Heat-bath dynamics of the paths of a 3-state Markov chain

A doubly infinite sequence of the letters a, b, c is a stationary Markov chain, whose transition matrix is [[2,1,1], [2,1,1], [1,3,0]]/4. At rate 1 each site is redrawn given all the others. Bound the generator's gap Δ in equilibrium.

All bounds are rounded outwards (lower ones down, upper ones up). The percentage width comes from the printed bounds, as does the percentage after “at least”, which is rounded down.

Minus the generator is H = Σhᵢ, with projectors hᵢ = 1 − (conditional average over site i). In each context, with a dot for that site, the odds of a:b:c are
4:2:1 in a·a b·a
2:1:3 in a·b b·b
2:1:0 in a·c b·c
1:3:0 in c·a c·b c·c
The moves connect all fillings of 2 or more sites, so only constants are invariant.

Path coupling gives Δ ≥ κ if a one-site difference between two copies always heals faster, by κ, than it spreads. The same update rule extends to forbidden configurations, so the copies may pass through those. The difference heals at rate 1, and spreads at the total variation by which it shifts a neighbour's law. When the site beyond is a, b, c, that is:
difference | left | right | worst total
a/b | 5/14, 5/14, 0 | 0, 0, 0 | 5/14
a/c | 1/7, 1/7, 0 | 13/28, 7/12, 5/12 | 61/84
b/c | 1/2, 1/2, 0 | 13/28, 7/12, 5/12 | 13/12
So κ = 1 − 13/12 = −1/12, which fails.

H² is H plus anticommutators, and only nearby ones can be negative. They obey {hᵢ,hⱼ} ≥ −c(hᵢ + hⱼ), with c the largest canonical correlation below 1 between the two sites, given the rest. The leading cases, one for each nonzero value:
context | joint weights | c²
a··a | [[8,4,2], [4,2,1], [2,6,0]] | 73/392
a··b | [[4,2,6], [2,1,3], [1,3,0]] | 47/168
a··c | [[4,2,0], [2,1,0], [1,3,0]] | 25/168
So c ≤ 0.529: H² ≥ (1 − 2c)H has coefficient −0.058 and fails.

The transfer matrix on a, b, c is [[2,1,1], [2,1,1], [1,3,0]]/4. From (4x + 1)x(x − 1) = 0 its top eigenvalue is 1, with left vector (9, 7, 4) and right (1, 1, 1). So P(aa) = 9/40, P(ab) = 9/80, P(ac) = 9/80, P(ba) = 7/40, P(bb) = 7/80, P(bc) = 7/80, P(ca) = 1/20, P(cb) = 3/20.

Upper bounds. A test function Σₓe^(ikx)uₓ gives Δ ≤ f/S, its Dirichlet form over its variance, per site. Below, [w] is 1 where the string w occurs and 0 elsewhere. For u = [b] − [c] at k = π, f sums probability × rate × |change|² over one direction of each move that contributes: (c→a)a 1/20 × 4/7 × 1; (c→a)b 3/20 × 1/3 × 1; (c→b)a 1/20 × 2/7 × 4; (c→b)b 3/20 × 1/6 × 4; a(b→a)a 9/160 × 4/7 × 1; a(b→a)b 9/320 × 1/3 × 1; a(b→a)c 9/320 × 2/3 × 1; b(b→a)a 7/160 × 4/7 × 1; b(b→a)b 7/320 × 1/3 × 1; b(b→a)c 7/320 × 2/3 × 1; c(b→a) 3/20 × 1/4 × 1. S is the Fourier sum of the covariances at all distances, and both come from unrounded values. The best few distinct bounds from each length of string, with k the best multiple of π/2 or π/3 for each u:
u | mean | covariance at distance 0, 1, … | k | S | f | Δ ≤
[a] | 9/20 | 99/400, 9/400, −9/1600 | 0 | 567/2000 | 25/112 | 0.788
[b] | 7/20 | 91/400, −7/200, 7/800 | π | 77/240 | 103/560 | 309/539
[c] | 1/5 | 4/25, −1/25, 1/100 | π | 4/15 | 33/280 | 99/224
[b] − [c] | 3/20 | 211/400, −69/400, 69/1600 | π | 79/80 | 213/560 | 213/553
[bc] | 7/80 | 511/6400, −49/6400, 7/800 | π | 91/768 | 181/1920 | 362/455
[cb] | 3/20 | 51/400, −9/400, 9/1600 | π | 3/16 | 9/80 | 3/5
[bcb] | 21/320 | 0.0613, −0.00431, 0.00800 | π | 0.0892 | 179/2048 | 0.980
[cbc] | 3/80 | 231/6400, −9/6400, 9/1600 | π | 69/1280 | 513/8960 | 171/161
Optimizing u on 2, 3, 4, 5, 6 sites (5, 14, 38, 104, 284 parameters, 0.6 s) gives Δ ≤ 0.3697, 0.36103, 0.360918, 0.360915, 0.360915 at k = π.

Lower bounds. Let εₘ be the least nonzero level of m consecutive terms with the worst fixed boundary. Terms more than 1 apart commute, so their products are ≥ 0, and ‖h‖ ≤ 1. Squaring the block and adding its translates, as Knabe did, then gives Δ ≥ (mεₘ − 1)/(m − 1). Gosset and Mozgunov's weights j(m + 1 − j) on the terms give (35/32)(ε₅ − 1/7) at m = 5. A semidefinite program also finds a γ for which H² − γH splits into positive m-term pieces and positive distant products, so Δ ≥ γ.
m | largest matrix | εₘ ≥ | that boundary | Knabe | Gosset–Mozgunov | unknowns in the program | γ | seconds
2 | 8 | 0.4710 | a…b | none | none | 17 | 0.241 | 0.05
3 | 22 | 0.4302 | a…b | 0.1453 | 0.180 | 178 | 0.3562 | 0.1
4 | 60 | 0.4080 | a…b | 0.210 | 0.247 | 1470 | 0.360886 | 2
5 | 164 | 0.3952 | a…b | 0.244 | 0.276 | – | not run | 0.1

So 0.360886 ≤ Δ ≤ 0.360915, a width of 0.0080% of the upper bound. The level ε₅ exceeds Δ by at least 9.4%.